Consistent marginals for the spin-½ XXZ bond-alternating chain with a field along x

Each cell n ∈ ℤ has spins aₙ and bₙ of length ½ (ħ = 1), and

H = Σₙ [−(aˣₙbˣₙ + aʸₙbʸₙ) − 2 aᶻₙbᶻₙ + 0.5 (bˣₙaˣₙ₊₁ + bʸₙaʸₙ₊₁) + bᶻₙaᶻₙ₊₁ − 1.5 (aˣₙ + bˣₙ)].

Bound the ground-state energy per cell, e, by requiring a cluster's density matrix to look translation invariant.

Gaps and percentages come from the printed, rounded numbers, unless stated otherwise.

On the consecutive sites a₁, b₁, a₂, b₂ (written a₁…b₂), sharing each term equally among its copies gives

K = −(1/2) (aˣ₁bˣ₁ + aʸ₁bʸ₁ + aˣ₂bˣ₂ + aʸ₂bʸ₂) − aᶻ₁bᶻ₁ − aᶻ₂bᶻ₂ + (1/2) (bˣ₁aˣ₂ + bʸ₁aʸ₂) + bᶻ₁aᶻ₂ − (3/4) (aˣ₁ + aˣ₂ + bˣ₁ + bˣ₂),

whose translates add up to H. The lowest of the 16 levels of K is −1.66227. So e ≥ −1.66227 (bounds are verified and rounded outwards). Averaged over translations, the true state has the same reduced density matrix (marginal) on a₁b₁ and a₂b₂, and minimizing ⟨K⟩ under that condition raises the bound to −1.65864. To see what matters, each row below requires one more operator to have the same mean on all its copies in the cluster. Each was picked for its gain and simplicity, from up to 13 tried at that step.

operator | copies' means in the previous optimal density matrix | e ≥ | part of the full gain so far
aˣₙ | 0.486, 0.481 | −1.66194 | 9%
bˣₙ | 0.479, 0.488 | −1.65864 | 100%

The multipliers of these conditions add terms that cancel between translates. Rounded, they give the certificate

K′ = −0.5 (aˣ₁bˣ₁ + aʸ₁bʸ₁) − 0.5 (aˣ₂bˣ₂ + aʸ₂bʸ₂) − aᶻ₁bᶻ₁ − aᶻ₂bᶻ₂ + 0.5 (bˣ₁aˣ₂ + bʸ₁aʸ₂) + bᶻ₁aᶻ₂ − 1.5 aˣ₂ − 1.5 bˣ₁.

The lowest of the 16 levels of K′ is −1.6588404. So e ≥ −1.65885. The last row's −1.65864 uses the multipliers before rounding, in a separate certificate.

On a₁…a₃, equal shares give −1.66256, and equal marginals on a₁b₁a₂ and a₂b₂a₃ give −1.65674.

operator | copies' means in the previous optimal density matrix | e ≥ | part of the full gain so far | lost if only this row is dropped (from unrounded values)
aˣₙ | 0.486, 0.477, 0.495 | −1.65850 | 70% | 73%
aˣₙbˣₙ | 0.248, 0.245 | −1.65720 | 92% | 1%
bˣₙaˣₙ₊₁ + bʸₙaʸₙ₊₁ | 0.253, 0.260 | −1.65704 | 95% | 5%
aᶻₙbᶻₙ | 0.055, 0.052 | −1.65680 | 99% | 4%

Rounded, the multipliers of these conditions give

K″ = −0.5 (aˣ₁bˣ₁ + aʸ₁bʸ₁) − 0.5 (aˣ₂bˣ₂ + aʸ₂bʸ₂) − 0.85 aᶻ₁bᶻ₁ − 1.15 aᶻ₂bᶻ₂ + 0.2 (bˣ₁aˣ₂ + bʸ₁aʸ₂) + 0.3 (bˣ₂aˣ₃ + bʸ₂aʸ₃) + 0.5 bᶻ₁aᶻ₂ + 0.5 bᶻ₂aᶻ₃ − 0.2 aˣ₁ − 1.1 aˣ₂ − 0.2 aˣ₃ − 0.75 bˣ₁ − 0.75 bˣ₂ + 0.3 aˣ₁bˣ₁ − 0.3 aˣ₂bˣ₂.

The lowest of the 32 levels of K″ is −1.65692. So e ≥ −1.65692. The last row's −1.65680 uses the multipliers before rounding, and the full −1.65674 uses all the conditions, in separate certificates.

Matrix-product states of bond dimension χ give e ≤ −1.656059 (χ = 2) and −1.656086 (χ = 4 to 32). The best product state found has −1.625000, so the correlation energy is about 0.031086. The table's three lower bounds impose no condition, equal means for the terms of H, and equal marginals. The gap from the third to −1.656086 is given relative to the correlation energy.

best cluster tried of each length | states | no condition | terms of H | marginals | gap | time
a₁b₁a₂ | 8 | −1.6654 | −1.6612 | −1.6612 | 16% | 0.01 s
a₁…b₂ | 16 | −1.66227 | −1.65864 | −1.65864 | 8.2% | 0.02 s
a₁…a₃ | 32 | −1.66256 | −1.65677 | −1.65674 | 2.1% | 0.02 s
a₁…b₃ | 64 | −1.6599 | −1.65645 | −1.65643 | 1.1% | 0.04 s
a₁…a₄ | 128 | −1.6609 | −1.65620 | −1.656172 | 0.28% | 0.3 s
a₁…b₄ | 256 | −1.65864 | −1.656145 | −1.656138 | 0.17% | 5 s

Hence −1.656138 ≤ e ≤ −1.656086. The lower bound comes from the marginals on a₁…b₄, by a separate certificate that is not printed.

uncertified mean | optimum on 4 spins | on 8 | trial state
aˣₙbˣₙ + aʸₙbʸₙ | 0.194 | 0.197 | 0.197
aᶻₙbᶻₙ | 0.056 | 0.053 | 0.053
bˣₙaˣₙ₊₁ + bʸₙaʸₙ₊₁ | 0.255 | 0.255 | 0.255
bᶻₙaᶻₙ₊₁ | −0.028 | −0.022 | −0.021
aˣₙ | 0.484 | 0.487 | 0.487
bˣₙ | 0.484 | 0.487 | 0.487

The optimum has entropy under 0.01 bits on a₁…b₂ but 0.07 on a₁b₁, a drop that no translation-invariant state can have. On a₁…b₄ the drop is 0.050 bits.

With coefficient g on O = aˣₙ + bˣₙ, equal marginals within a₁…a₄ and freshly optimized trial states with χ ≤ 16 give:

g | e ≥ | e ≤ | product state | gap | ⟨O⟩ at the optimum | in the trial state
−0.375 | −0.83233 | −0.83213 | −0.80625 | 0.77% | 0.256 | 0.257
−0.75 | −0.98712 | −0.98646 | −0.97500 | 5.8% | 0.614 | 0.592
−1.5 | −1.656172 | −1.656086 | −1.625000 | 0.28% | 0.973 | 0.973
−2.25 | −2.394087 | −2.394079 | −2.375000 | 0.042% | 0.990 | 0.990
−3 | −3.138856 | −3.138854 | −3.125000 | 0.014% | 0.995 | 0.995